Boundary terms in a cluster bound for the attractive Hubbard model on the triangular tube at n = 2/3

Spin-½ electrons move on an infinite one-dimensional lattice with sites A, B and C in each cell. Each cell's bonds, with the far end's cell offset in brackets, are of two types:
  α (legs): A–A(1), B–B(1), C–C(1)
  β (rungs): A–B, A–C, B–C
Each site has four bonds.

  H = −Σ_bonds t T_ij + Σ_sites U d_i,

with T_ij = Σ_σ (c†_iσ c_jσ + h.c.), n_i = n_i↑ + n_i↓ and d_i = n_i↑ n_i↓. Here t = 1 and U = −6. There are n = 2/3 electrons per site, or 2 per cell, and e is the ground-state energy per site.

Take the cluster A0 B0 A1 B1 C1 A2, with sites numbered 1 to 6 in that order. Sites are named by position, so B1 is site B of cell 1. Which equalities between the means of equivalent operators raise its lower bound on e most, once the weights of H's own terms are optimized?

Bounds are rounded outwards (lower ones down, upper ones up). Gaps and percentages come from the printed numbers.

Averaging a ground state over the lattice's symmetries keeps its energy and gives equivalent terms equal means. All sites are equivalent. So if a cluster operator h has the same total coefficient, for each type of term, as one cell of H − μ Σ n_i, then 3e − 2μ = ⟨h⟩, which is at least the lowest level λ of h over all sectors of particle number and Sᶻ. Each bound has its own best μ, and a cluster's means refer to a mixture of the lowest states of h with the right density. The cluster has the bonds α 13 24 36, β 12 34 35 45. Equal weights give
  h = −(T_13 + T_24 + T_36) − 0.75(T_12 + T_34 + T_35 + T_45) − 3(d_1 + d_2 + d_3 + d_4 + d_5 + d_6) − μ[0.5(n_1 + n_2 + n_3 + n_4 + n_5 + n_6)],
and e ≥ −3.0585 at μ ≈ −3.26. The largest sector has 400 states. Some of the means that should agree are (uncertified)
  d_1 0.075, d_2 0.438, d_3 0.423, d_4 0.241, d_5 0.055, d_6 0.193;
  T_13 0.738, T_24 1.247, T_36 1.200;
  T_12 0.524, T_34 0.532, T_35 0.731, T_45 0.501;
  n_1 0.283, n_2 1.080, n_3 1.141, n_4 0.714, n_5 0.226, n_6 0.556.
The optimized weights, at μ = −3.43, round to
  h = −1.34 T_13 − 0.73 T_24 − 0.93 T_36 − 0.43 T_12 − 1.39 T_34 − 0.75 T_35 − 0.43 T_45 − 1.52 d_1 − 0.94 d_2 − 10.79 d_3 − 4.53 d_4 − 0.15 d_5 − 0.07 d_6 + 0.95 n_1 + 0.71 n_2 + 5.93 n_3 + 2.43 n_4 + 0.1 n_5 + 0.17 n_6.
With 0, 1, 2, … electrons the lowest levels are about 0.00, −0.45, −1.731, −1.67, −1.766, −1.68, −1.729, −1.49, −1.40, −0.61, −0.31, 1.95, 2.58. The proved minimum gives e ≥ [−1.7665 − 3.43 × 2]/3 = −2.8755.

Upper bounds come from trial states. Uncorrelated sites, filled at random so as to minimize just the on-site terms, have energy −2. A BCS state (on-site pair amplitudes up to 0.38) gives e ≤ −2.5515. Matrix-product states of bond dimension 16, 40 and 100 give e ≤ −2.5688, −2.6019 and −2.6127. A gap is the distance from a lower bound to −2.6127, relative to the energy −2 + 2.6127 = 0.6127 gained over the uncorrelated sites.

If operators F and G are equivalent in the lattice, a multiple of F − G may be added to h, and the best one forces ⟨F⟩ = ⟨G⟩. We write P_ij = c†_i↑ c†_i↓ c_j↓ c_j↑ + h.c., X_ij = Σ_σ (c†_iσ c_jσ + h.c.) n_i,−σ, Y_ij = Σ_σ (c†_iσ c_jσ + h.c.)(n_i,−σ − n_j,−σ)² and R_kij = c†_k↑ c†_k↓ (c_i↓ c_j↑ + c_j↓ c_i↑) + h.c. For the five types of operator whose means disagree most, among simple ones on up to three orbitals, imposing just the most violated relation gives
  T_56 − T_25, with mean 0.671: e ≥ −2.8614;
  Y_56 − Y_25, with mean 0.551: e ≥ −2.8616;
  n_2 T_14 − n_3 T_46, with mean 0.518: e ≥ −2.8523;
  n_5 T_14 − n_3 T_25, with mean 0.500: e ≥ −2.8584;
  R_356 − R_214, with mean 0.353: e ≥ −2.8491.
Each step below makes such trials and keeps the best, reoptimizing all coefficients. An arrow is a translation, and ~ another symmetry.
step | F | G | their sites | ⟨F⟩, ⟨G⟩ before | both after | lower bound | its rise as a share of the starting gap
1 | R_356 | R_214 | A1 C1 A2 ~ B0 A0 B1 | 0.318, −0.035 | 0.190 | −2.8491 | 10%
2 | n_2 T_14 | n_4 T_25 | B0 A0 B1 ~ B1 B0 C1 | 0.097, −0.324 | −0.104 | −2.8337 | 5.9%
3 | n_1 T_56 | n_6 T_15 | A0 C1 A2 ~ A2 A0 C1 | 0.454, −0.216 | 0.138 | −2.8305 | 1.2%
4 | n_5 T_14 | n_3 T_25 | C1 A0 B1 ~ A1 B0 C1 | 0.320, −0.035 | 0.129 | −2.8253 | 2.0%
5 | T_14 | T_46 | A0 B1 ~ B1 A2 | 0.326, 0.119 | 0.250 | −2.8220 | 1.3%
6 | P_56 | P_46 | C1 A2 ~ B1 A2 | 0.312, 0.148 | 0.202 | −2.8191 | 1.1%
7 | X_46 | X_14 | B1 A2 ~ A0 B1 | 0.101, −0.035 | 0.034 | −2.8021 | 6.5%
8 | n_1 T_23 | n_3 T_15 | A0 B0 A1 ~ A1 A0 C1 | 0.080, −0.116 | −0.023 | −2.7982 | 1.5%
9 | R_415 | R_523 | B1 A0 C1 ~ C1 B0 A1 | 0.101, −0.050 | 0.005 | −2.7962 | 0.8%
10 | R_325 | R_546 | A1 B0 C1 ~ C1 B1 A2 | 0.095, −0.073 | 0.050 | −2.7937 | 1.0%
11 | R_456 | R_514 | B1 C1 A2 ~ C1 A0 B1 | 0.091, −0.068 | −0.040 | −2.7919 | 0.7%
12 | n_1 n_2 | n_3 n_5 | A0 B0 ~ A1 C1 | 0.404, 0.293 | 0.319 | −2.7908 | 0.4%

At step 7 the largest mismatch, 0.220 between n_1 n_4 n_5 and n_4 n_5 n_6, would have gained 0.0009, against 0.0170 for the one kept.

Optimizing the weights of H's terms imposes 15 relations and gives −2.8755. Whole families, with S_i the spin at i and S_ij = ½ c†_i σ c_j + h.c. (σ being the Pauli matrices), add to that:
family | more relations | lower bound | share of that gap closed
+ R_kij | 42 | −2.7962 | 30%
+ S_k·S_ij | 42 | −2.8246 | 19%
+ n_k T_ij | 42 | −2.8261 | 19%
+ d_k T_ij | 42 | −2.8303 | 17%
+ Y_ij | 10 | −2.8344 | 16%
+ X_ij | 25 | −2.8399 | 14%
+ n_k S_i·S_j | 42 | −2.8427 | 12%
+ S_i·S_j | 10 | −2.8464 | 11%
+ d_k S_i·S_j | 42 | −2.8471 | 11%
+ T_ij | 5 | −2.8505 | 10%
+ P_ij | 10 | −2.8527 | 8.7%
+ n_i d_j | 25 | −2.8630 | 4.8%
+ n_i n_j | 10 | −2.8689 | 2.5%
+ d_i d_j | 10 | −2.8689 | 2.5%
+ n_k n_i n_j | 12 | −2.8716 | 1.5%
+ the families on up to two orbitals together | 105 | −2.7771 | 37%
The first eight families' largest mismatches at the optimized weights are R_356 0.318 against R_214 −0.035; S_2·S_15 0.011 against S_5·S_46 −0.083; n_2 T_14 0.296 against n_3 T_46 −0.222; d_5 T_14 0.147 against d_3 T_25 −0.050; Y_56 0.450 against Y_25 −0.101; X_56 0.200 against X_52 −0.110; n_6 S_2·S_5 −0.008 against n_2 S_5·S_6 −0.043; S_2·S_3 −0.005 against S_5·S_6 −0.042.
The last row took 10 s from a warm start, and the twelve chosen relations reach 86% of its gain over their starting point.

The gap 0.1644 of the best bound splits among the terms of H by the difference of their uncertified means:
term | coefficient per site | mean in the bound | in the best trial state | part of the gap
d_i | −6 | 0.238 | 0.261 | −0.138
T_ij on α bonds | −1 | 0.706 | 0.410 | 0.296
T_ij on β bonds | −1 | 0.645 | 0.639 | 0.006

Result: −2.7771 ≤ e ≤ −2.6127, a gap of 27%. The lower bound comes from adding the families on up to two orbitals together, by a separate certificate that is not shown. The best mean-field energy found, −2.5515, is too high by 0.0612 to 0.2256.